He₂³⁺ at a bond length of 15, lowest δg state: from a local energy fitted at a few configurations to a proof

An electron moves around two fixed nuclei on the z axis: A, of charge 2, at z = −7.5, and B, of charge 2, at z = 7.5. Its distances are a from A and b from B. E is the lowest level with angular momentum 2 about the z axis. In atomic units, without the constant Coulomb energy between A and B,
  H = −∇²/2 + V, with V = −2/a − 2/b.
A large variational calculation gives E ≈ −0.355254 (computed), and the continuum for this symmetry starts at 0. The task is to prove a lower bound without a basis set.

Use the prolate spheroidal coordinates λ = (a + b)/15 and μ = (a − b)/15, and let p = λ² − μ², so that λ ≥ 1, −1 ≤ μ ≤ 1 and V = −8λ/(15p). The lowest state is unique and has no nodes beyond those that its symmetry forces, so it is χ times a function of λ and μ that is even in μ, where χ = (x + iy)². As ∇²χ = 0, ∇²(χf) = χΔf, where Δf = ∇²f + 2∇χ·∇f/χ. Then
  |∇λ|² = 4(λ² − 1)/(225p), |∇μ|² = 4(1 − μ²)/(225p), ∇λ·∇μ = 0, Δλ = 8λ/(75p), Δμ = −8μ/(75p).

The local energy of φ = χ exp(−S) is
  W = Hφ/φ = V + ΔS/2 − |∇S|²/2.
For any state ψ of this form, integration by parts gives ⟨ψ|H − W|ψ⟩ = ∫|∇ψ − ψ∇φ/φ|²/2 ≥ 0, so E ≥ inf W (Barta's inequality). Here S must be finite inside the region. It may have cusps, but no kink across a surface, which would add a delta function to W. It is easy to choose the coefficients that maximize the lowest W on a sample of configurations, but that proves nothing, since the optimum tends to push W down wherever it is not sampled. So minimize W numerically to find a counterexample, a simple configuration where W is lower, add it to the sample, and optimize again. The coefficients are rounded one at a time, optimizing the rest again. Rounding can lower W a little. The final bound is a round number just below inf W, and its gap to E comes from the printed numbers. Where W can diverge, the constraint is that its leading coefficient is not negative. Limits are for ε → 0⁺.

Take S = αλ + βμ² + γμ⁴ + δμ⁶, for which
  W = 4β(1 − μ²)/(225p) − 2α²(λ² − 1)/(225p) + 4(α − 10)λ/(75p) + 8γμ²(1 − μ²)/(75p) − 8βμ²/(75p) + 4δμ⁴(1 − μ²)/(15p) − 16γμ⁴/(75p) − 8δμ⁶/(25p) − 2(1 − μ²)(2βμ + 4γμ³ + 6δμ⁵)²/(225p).
The last three terms of S were picked by scanning about 25 simple ones, with constants sized from the variational wave function. That scan already optimized S over all configurations, and proved E ≥ −0.3597 with
  S = 5.5λ − 4.6μ² + 2.1μ⁴ − 0.7μ⁶.
Here the coefficients are found again from a sample, and the known optimum's gap to E sets how finely to round, and when to stop.

Begin with a sample of typical configurations, drawn at random from the variational wave function and moved to the nearest points of a coarse grid:
  λ = 1.5, μ = 0 (in the midplane): W = −2α²/405 + 8α/225 + 16β/2025 − 16/45
  λ = 1.25, μ = 1 (on the axis, 1.9 from B): W = −2α²/225 + 16α/135 − 128β/675 − 256γ/675 − 128δ/225 − 32/27
  λ = 1.1, μ = 0.5 (4.5 from B): W ≈ −0.611 + 0.0611α − 0.0139β + 0.00694γ + 0.00781δ − (0.0441α)² − (0.0833β + 0.0417γ + 0.0156δ)²
  λ = 1.25, μ = 0.5 (5.6 from B): W ≈ −0.5079 + 0.05079α − 0.01016β + 0.005079γ + 0.005714δ − (0.06172α)² − (0.07127β + 0.03563γ + 0.01336δ)²
  λ = 1.5, μ = 0.5 (7.5 from B): W ≈ −0.4 + 0.04α − 0.00667β + 0.00333γ + 0.00375δ − (0.0745α)² − (0.0577β + 0.0289γ + 0.0108δ)²

Round 1. The best coefficients for the sample are about δ = −5.2, γ = 7.7, β = −2.56 and α = 4.73, and the lowest W in it is then −0.3181. That is above the computed E, so W must be lower somewhere else.
A counterexample is λ = 1, μ = 0.98 (between A and B, 0.15 from B), where
  W ≈ −13.468 + 1.3468α − 2.5692β − 4.8665γ − 6.9124δ − (0.18479β + 0.35495γ + 0.51133δ)².
With these coefficients that is −2.21. Add it to the sample.

Round 2. The best coefficients for the sample are about δ = −5.6, γ = 7.88, β = −2.62 and α = 4.73, and the lowest W in it is then −0.3187. That is above the computed E, so W must be lower somewhere else.
A counterexample is λ = 1, μ = 0.9 (between A and B, 0.75 from B), where
  W ≈ −2.81 + 0.281α − 0.437β − 0.65γ − 0.72δ − (0.17β + 0.275γ + 0.334δ)².
With these coefficients that is −1.45. Add it to the sample.

Round 3. The best coefficients for the sample are about δ = −6, γ = 5.9, β = −3.27 and α = 5.141, and the lowest W in it is then −0.3292. That is above the computed E, so W must be lower somewhere else.
A counterexample is λ = 1, μ = 0.8 (between A and B, 1.5 from B), where
  W ≈ −1.481 + 0.1481α − 0.1719β − 0.1745γ − 0.1238δ − (0.1508β + 0.1931γ + 0.1854δ)².
With these coefficients that is −0.662. Add it to the sample.

Round 4. The best coefficients for the sample are about δ = −1.88, γ = 3.7, β = −4.74 and α = 5.74, and the lowest W in it is then −0.3516. That is above the computed E, so W must be lower somewhere else.
A counterexample is λ = 1.2, μ = 0.9 (2.3 from B), where
  W ≈ −1.0159 + 0.10159α − 0.13178β − 0.19611γ − 0.21717δ − (0.078792α)² − (0.093197β + 0.15098γ + 0.18344δ)².
With these coefficients that is −0.3820. Add it to the sample.

Round 5. The best coefficients for the sample are about δ = −2.3, γ = 4, β = −4.87 and α = 5.773, and the lowest W in it is then −0.3535. That is above the computed E, so W must be lower somewhere else.
A counterexample is λ = 1.3, μ = 0.8 (3.8 from B), where
  W ≈ −0.66032 + 0.066032α − 0.058921β − 0.059815γ − 0.042442δ − (0.076428α)² − (0.088328β + 0.11306γ + 0.10854δ)².
With these coefficients that is −0.3803. Add it to the sample.

Round 6. The best coefficients for the sample are about δ = −0.45, γ = 1.66, β = −4.31 and α = 5.53, and the lowest W in it is then −0.3585.
A counterexample is λ = 1.3, μ = 0.95 (2.6 from B), where
  W ≈ −0.88042 + 0.088042α − 0.12004β − 0.20873γ − 0.27181δ − (0.088252α)² − (0.063031β + 0.11377γ + 0.15402δ)².
With these coefficients that is −0.3617. Add it to the sample.

Round 7. The best coefficients for the sample are about δ = −0.66, γ = 2.06, β = −4.57 and α = 5.53, and the lowest W in it is then −0.3586.
A counterexample is λ = 1.3, μ = 0.9 (3.0 from B), where
  W ≈ −0.7879 + 0.07879α − 0.09434β − 0.1404γ − 0.1555δ − (0.08348α)² − (0.07886β + 0.1277γ + 0.1552δ)².
With these coefficients that is −0.3606. Add it to the sample.

Round 8. The best coefficients for the sample are about δ = −0.37, γ = 1.47, β = −4.192 and α = 5.53, and the lowest W in it is then −0.3588.
A counterexample is λ = 1.3, μ = 0.6 (5.3 from B), where
  W ≈ −0.5213 + 0.05213α − 0.02032β − 0.00231γ + 0.005405δ − (0.06791α)² − (0.07848β + 0.05651γ + 0.03051δ)².
With these coefficients that is −0.3604. Add it to the sample.

Round 9. The best coefficients for the sample are about δ = −0.68, γ = 2.05, β = −4.56 and α = 5.53, and the lowest W in it is then −0.3589.
A counterexample is λ = 1.35, μ = 0.5 (6.4 from B), where
  W ≈ −0.4579 + 0.04579α − 0.008479β + 0.00424γ + 0.004769δ − (0.06819α)² − (0.06511β + 0.03256γ + 0.01221δ)².
With these coefficients that is −0.3596. Add it to the sample.

Round 10. The best coefficients for the sample are about δ = −0.63, γ = 1.95, β = −4.486 and α = 5.47, and the lowest W in it is then −0.3591.
A counterexample is λ = 1.288, μ = 0.86 (3.2 from B), where
  W ≈ −0.7472 + 0.07472α − 0.080776β − 0.10459γ − 0.099503δ − (0.079819α)² − (0.086305β + 0.12766γ + 0.14163δ)².
With these coefficients that is −0.3597. Add it to the sample.

Round 11. The best coefficients for the sample are about δ = −0.67, γ = 2, β = −4.52 and α = 5.48, and the lowest W in it is then −0.3593.
No configuration is much lower now. With S = 5.48λ − 4.52μ² + 2μ⁴ − 0.67μ⁶, the inequality W ≥ −0.3597, with its denominators cleared, was verified rigorously for all configurations by Bernstein subdivision. That proves E ≥ −0.3597, which leaves a gap of 0.0044 to the computed E. This bound is the same as the one that the scan had already proved. Without rounding, the lowest W in the sample could reach −0.3593 (computed). So no coefficients can give more than about that, and the rest of the gap needs more terms.